Valence bonds for a Heisenberg magnet on a graph of six sites and eight bonds

Site i has spin sᵢ and spin vector Sᵢ (ħ = 1). Enclose the lowest level E₀ of total spin 0, for
  (a) H = 2S₁·S₂ + S₁·S₃ + S₂·S₄ + 2S₃·S₄ + 2S₃·S₅ + 2S₃·S₆ + 2S₄·S₅ + 2S₄·S₆, with all spins 1/2
  (b) H = 3S₁·S₂ + 2S₁·S₃ + 2S₂·S₄ + 2S₃·S₄ + 3S₃·S₅ + S₃·S₆ + 3S₄·S₅ + S₄·S₆, with all spins 1/2
  (c) H = S₁·S₂ + 5S₁·S₃ + 5S₂·S₄ + 5S₃·S₄ + S₃·S₅ + S₃·S₆ + S₄·S₅ + S₄·S₆, with all spins 1/2

(a) Let (i j) be the singlet ↑ᵢ↓ⱼ − ↓ᵢ↑ⱼ. A basis is a = (1 2)(3 4)(5 6), b = (1 6)(2 3)(4 5), c = (1 2)(3 6)(4 5), d = (1 4)(2 3)(5 6), e = (1 6)(2 5)(3 4). The operator Tᵢⱼ = ½ − 2Sᵢ·Sⱼ is 1 minus the swap, and crossed bonds reduce by (1 3)(2 4) = (1 2)(3 4) + (1 4)(2 3). It turns a, b, c, d, e into
  T₁₂: 2a, −c, 2c, −a, −a
  T₁₃: a + d, b + c, b + c, a + d, −a − b − c − d
  T₂₄: a + d, b + e, −a − b − d − e, a + d, b + e
  T₃₄: 2a, −e, −a, −a, 2e
  T₃₅: a + c, b + e, a + c, −a − b − c − e, b + e
  T₃₆: −c, −c, 2c, a + b + c + d + e, a + b + c + d + e
  T₄₅: −c, 2b, 2c, −b, −b
  T₄₆: a + c, b + d, a + c, b + d, −a − b − c − d
Here H = 7/2 + K/2 with K = −2T₁₂ − T₁₃ − T₂₄ − 2T₃₄ − 2T₃₅ − 2T₃₆ − 2T₄₅ − 2T₄₆, and
  Ka = −14a − 2d
  Kb = −10b + 3c − 2d − e
  Kc = −a − 17c + d + e
  Kd = 2a − 6d
  Ke = 3a + c + d − 9e

The characteristic polynomial is x⁵ + 56x⁴ + 1220x³ + 12928x² + 66656x + 133760 = (x + 10)(x² + 20x + 88)(x² + 26x + 152). The factor x² + 26x + 152 first vanishes at −13 − √17 ≈ −17.12 and x² + 20x + 88 first vanishes at −10 − 2√3 ≈ −13.46. The lowest root is −13 − √17 ≈ −17.1231. Hence E₀ = −3 − √17/2 ≈ −5.0616. The best single pairing, (1 2)(3 6)(4 5), has −9/2, so resonance supplies about 11% of E₀.

(b) Here H = 17/4 + K/2 with K = −3T₁₂ − 2T₁₃ − 2T₂₄ − 2T₃₄ − 3T₃₅ − T₃₆ − 3T₄₅ − T₄₆, and
  Ka = −18a − 4d
  Kb = −14b + 2c − d − 3e
  Kc = −20c + 2d + 2e
  Kd = 3a + 4b + 2c − 6d + 2e
  Ke = 5a + 2c + 2d − 10e

The characteristic polynomial is x⁵ + 68x⁴ + 1788x³ + 22656x² + 138032x + 323008 = (x² + 30x + 196)(x³ + 38x² + 452x + 1648). At x = −18 − u, x³ + 38x² + 452x + 1648 is −(u³ + 16u² + 56u + 8), which has no zero for u ≥ 0. The lowest root is −15 − √29 ≈ −20.3852. Hence E₀ = −13/4 − √29/2 ≈ −5.9426. The best single pairing, (1 2)(3 6)(4 5), has −21/4, so resonance supplies about 12% of E₀.

(c) Here H = 5 + K/2 with K = −T₁₂ − 5T₁₃ − 5T₂₄ − 5T₃₄ − T₃₅ − T₃₆ − T₄₅ − T₄₆, and
  Ka = −24a − 10d
  Kb = −14b − 3c − d − e
  Kc = 8a − 13c + 5d + 5e
  Kd = −4a − 12d
  Ke = 6a + 5c + 5d − 17e

The characteristic polynomial is x⁵ + 80x⁴ + 2448x³ + 35832x² + 251552x + 680512 = (x + 14)(x² + 30x + 196)(x² + 36x + 248). The factor x² + 36x + 248 first vanishes at −18 − 2√19 ≈ −26.72 and x² + 30x + 196 first vanishes at −15 − √29 ≈ −20.39. The lowest root is −18 − 2√19 ≈ −26.7178. Hence E₀ = −4 − √19 ≈ −8.3589. The best single pairing, (1 3)(2 4)(5 6), has −15/2, so resonance supplies about 10% of E₀.